A Delsarte–Yudin test of 6 mutually unbiased bases in dimension 7 as a ground state of 1/r⁴ on ℂP⁶

N = 42 pure states of a system with 7 levels act as classical particles. Unit vectors x and y have the distance r = √(1 − |⟨x,y⟩|²). The energy E sums 1/r⁴ over all 861 pairs, and E₀ is its minimum. The candidate is 6 of the 8 mutually unbiased bases that are known to exist here.

Bounds are rounded outwards (lower ones down, upper ones up). Unlike other decimals, differences from a bound (also as percentages) use its printed value.

A vector is orthogonal to the 6 others of its basis, and has squared overlap 1/7 with the 35 in other bases.

With t = |⟨x,y⟩|², a pair has f(t) = 1/(1 − t)². The zonal polynomials of ℂP⁶ are P₁ = (7t − 1)/6, P₂ = (36t² − 16t + 1)/21, P₃ = (165t³ − 135t² + 27t − 1)/56, … Decimals are calculated from unrounded values, and then rounded.
t | partners n | f | P₁ | P₂ | P₃
0 | 6 | 1 | −1/6 | 1/21 | −1/56
1/7 | 35 | 49/36 | 0 | −9/343 | 25/2401
So E/N = ½ Σ n f = 1931/72. The candidate's structure factors S_k = 1 + Σ n P_k are S₁ = 0, S₂ = 18/49, S₃ = 1725/1372, so it's a 1-design. Any configuration's S_k are sums of squares, and for h = Σ c_k P_k,
2E/N = 42c₀ − h(1) + Σ n (f − h) + Σ_(k≥1) c_k S_k.
A bound needs h ≤ f and c₁, c₂, … ≥ 0.

Interpolating f at its own 0, 1/7, 1/7 gives Newton coefficients 1, 91/36, 245/54, and h = 103/72 + (541/162) P₁ + (1715/648) P₂. It proves E₀/N ≥ 26.333, and misses the candidate by (c₂S₂)/2 ≈ 0.486.

With S₁ = 0 the 41 partners have the mean t = 5/41, so Jensen's inequality suggests a tangent there. At t = 5/41, f = 1681/1296 and f′ = 68921/23328, so the tangent is h = 18491/13608 + (68921/27216) P₁. The slack f − h = (1681/23328)(t − 5/41)²(59 − 41t)/(1 − t)² is nonnegative on [0, 1). Hence E₀/N ≥ (42c₀ − h(1))/2 = (42 × 18491/13608 − 1681/432)/2, and
26.589 ≤ E₀/N ≤ 26.820.

These bounds differ by 0.231, which is 5.9% of the 3.93 saved over random positions. Of the slack, 82.6% comes from t = 0 and 17.4% from t = 1/7. The candidate is not a ground state: numerical descent reaches a verified E/N ≤ 26.623, which is below the candidate's E/N by 0.196, or 85% of the gap. So 26.589 ≤ E₀/N ≤ 26.623.